Young-diagram inequalities for the SU(3) branched chain

For each n ∈ ℤ, the sites aₙ, bₙ and cₙ have three states (colours), P swaps two sites, and

H = Σₙ [2 [P(aₙ, cₙ) + P(cₙ, aₙ₊₁)] + 3 P(aₙ, bₙ)].

Bound the ground-state energy per cell, e, in exact rationals.

Bounds and percentage ranges are rounded outwards (lower ends down, upper ends up), but values after ≈ are rounded to the nearest. The gap and percentages come from the printed bounds.

Averaged over n, let x = ⟨P(aₙ, cₙ) + P(cₙ, aₙ₊₁)⟩/2 and y = ⟨P(aₙ, bₙ)⟩, so that e = 4x + 3y. A block here is two groups of sites, with one coupling inside each and one between them. The sum P(A) of all swaps in a group equals Σ(column − row) over the boxes of its Young diagram, which has at most three rows and is written by row lengths. The swaps across are P(A; B) = P(A ∪ B) − P(A) − P(B), and α⊗β → γ gives the diagrams of A, B and A ∪ B. A block's lowest level, averaged over its images under the lattice's symmetries, is a linear inequality on the means, and a linear program combines these.

Single bonds give x ≥ −1 and y ≥ −1, so e ≥ −4 − 3 = −7. Such blocks of three gain nothing in x and y alone.

Blocks of four sites:
- P(c₁, b₂, c₂; a₂) is least for [21]⊗[1] → [211], at −2 − 0 = −2, so 2x + y ≥ −2 (the last optimum had −3).
Then e = 2(2x + y) + y ≥ −4 − 1 = −5. An optimal point is x = −1/2, y = −1. Such blocks of five or six gain nothing in x and y alone.

All two-group blocks of up to six among seven consecutive sites (ordered a₁, b₁, c₁, a₂, …), with 13 unknowns, stay at −5.

From above, take products of antisymmetrized blocks. A swap is −1 inside one, and between blocks its mean is the chance of equal colours. Periods of 1, 2, 3 and 4 cells were searched.
- Single sites, repeated every cell: give colour 1 to a₁ and colour 2 to b₁, c₁. Then x = 0 and y = 0, so e ≤ 0.
- Pairs, repeated every cell: antisymmetrize a₁b₁ in colours {1, 2}; give colour 3 to c₁. Then x = 0 and y = −1, so e ≤ −3.
- Up to three sites, repeated every cell: antisymmetrize a₁b₁c₁ in a singlet. Then x = (1/3 − 1)/2 = −1/3 and y = −1, so e ≤ −13/3 ≈ −4.3333.

Numerically, weighted clusters of 9 sites certify e ≥ −4.862 (1 s for the best cluster tried), and a matrix-product state of bond dimension 32 certifies e ≤ −4.744 (1 s). The gap between the rational bounds −5 and −13/3 is 0.667, about 9.4% of the best upper bound's depth below the infinite-temperature energy of 7/3. By the numerical bounds, the rational lower bound's own error is 20 to 39% of that gap.

The matrix-product state has x = −0.4686 and y = −0.9567 (uncertified). Its excess over −5, which includes its own error, is the sum of each inequality's slack times its multiplier:

inequality | slack | multiplier | product
2x + y ≥ −2 | 0.1061 | 2 | 0.2122
y ≥ −1 | 0.0433 | 1 | 0.0433

These products, from the rounded means, add up to 0.2555.

With coupling J on the y bonds, e = 4x + Jy. The inequalities above give:

J | optimal x, y | e ≥
0 to 2 | −1, 0 | −4
2 to 8 | −1/2, −1 | −2 − J